A one-dimensional mixture of three Bose gases with contact repulsion

Spinless particles fill an infinite line, with ħ = 1, total density 1 and pair potentials λc δ(x − x′). We bound the ground-state energy per particle, E, at λ = 0.02, 0.2, 0.5 and 2.

Species | Density | Mass | c with A | c with B | c with C
A (boson) | 0.2 | 1 | 8 | 4 | 4
B (boson) | 0.5 | 1 | 4 | 5 | 4
C (boson) | 0.3 | 1 | 4 | 4 | 5

Bounds on E and e(γ) are rounded outwards (lower ones down, upper ones up). Gaps come from the printed numbers.

A Lieb–Liniger gas of density n, inverse mass μ and coupling g has the energy density μn³e(γ)/2, with γ = g/(μn). Here e rises from γ at weak coupling to π²/3, and is enclosed from its integral equation, at the unrounded γ. The lowest state of any symmetry is bosonic, so this is a lower bound for any set of species that share μ and g. Split H into such pieces, where the μ's of those that hold a species add to at most its 1/mass, and the g's of those that hold a pair to at most its λc. The pieces' energies add to a lower bound.

λ | Piece | n | μ | g | γ | e(γ) ≥ | Energy
0.02 | ABC | 1 | 0.81 | 0.08 | 0.0988 | 0.08622 | 0.034919
0.02 | A | 0.2 | 0.19 | 0.08 | 2.11 | 1.086 | 0.000825
0.02 | B | 0.5 | 0.19 | 0.02 | 0.211 | 0.1723 | 0.002046
0.02 | C | 0.3 | 0.19 | 0.02 | 0.351 | 0.2705 | 0.000694
So E ≥ 0.03848.
0.2 | ABC | 1 | 0.89 | 0.8 | 0.899 | 0.5886 | 0.26193
0.2 | A | 0.2 | 0.11 | 0.8 | 36.4 | 2.956 | 0.00130
0.2 | B | 0.5 | 0.11 | 0.2 | 3.64 | 1.506 | 0.01035
0.2 | C | 0.3 | 0.11 | 0.2 | 6.06 | 1.926 | 0.00286
So E ≥ 0.2764.
0.5 | ABC | 1 | 0.95 | 2 | 2.11 | 1.08628 | 0.515983
0.5 | A | 0.2 | 0.05 | 2 | 200 | 3.22505 | 0.000645
0.5 | B | 0.5 | 0.05 | 0.5 | 20.0 | 2.72413 | 0.008513
0.5 | C | 0.3 | 0.05 | 0.5 | 33.3 | 2.92934 | 0.001977
So E ≥ 0.5271.
2 | ABC | 1 | 1 | 8 | 8.00 | 2.146 | 1.0730
So E ≥ 1.073. Unused coupling: AA 8, BB 2, CC 2.

From above, a group of species shares one Lieb–Liniger wavefunction, with μ averaged over its particles and g over its pairs. Groups that overlap are independent, and add the mean field λc n n′ for each two of their species.

λ | Group | n | μ | g | γ | e(γ) ≤ | Energy
0.02 | ABC | 1 | 1 | 0.09 | 0.0900 | 0.07907 | 0.039535
So E ≤ 0.03954.
0.2 | ABC | 1 | 1 | 0.9 | 0.900 | 0.5893 | 0.29465
So E ≤ 0.2947.
0.5 | ABC | 1 | 1 | 2.25 | 2.25 | 1.1341 | 0.56705
So E ≤ 0.5671.
2 | ABC | 1 | 1 | 9 | 9.00 | 2.235 | 1.1175
So E ≤ 1.118.

Method | λ = 0.02 | λ = 0.2 | λ = 0.5 | λ = 2
E ≥, pieces of one species (0.02 s per λ) | 0.01593 | 0.0936 | 0.1508 | 0.222
E ≥, pieces of up to two species (0.05 s) | 0.02982 | 0.2020 | 0.3629 | 0.632
E ≥, pieces of up to three species (0.07 s) | 0.03848 | 0.2764 | 0.5271 | 1.073
E ≤, all independent | 0.04074 | 0.3417 | 0.7709 | 2.703
E ≤, one group | 0.03954 | 0.2947 | 0.5671 | 1.118
E ≤, all apart | 0.04789 | 0.3432 | 0.6395 | 1.184
E ≤, best grouping | 0.03954 | 0.2947 | 0.5671 | 1.118
best gap/upper bound | 2.7% | 6.2% | 7.1% | 4.0%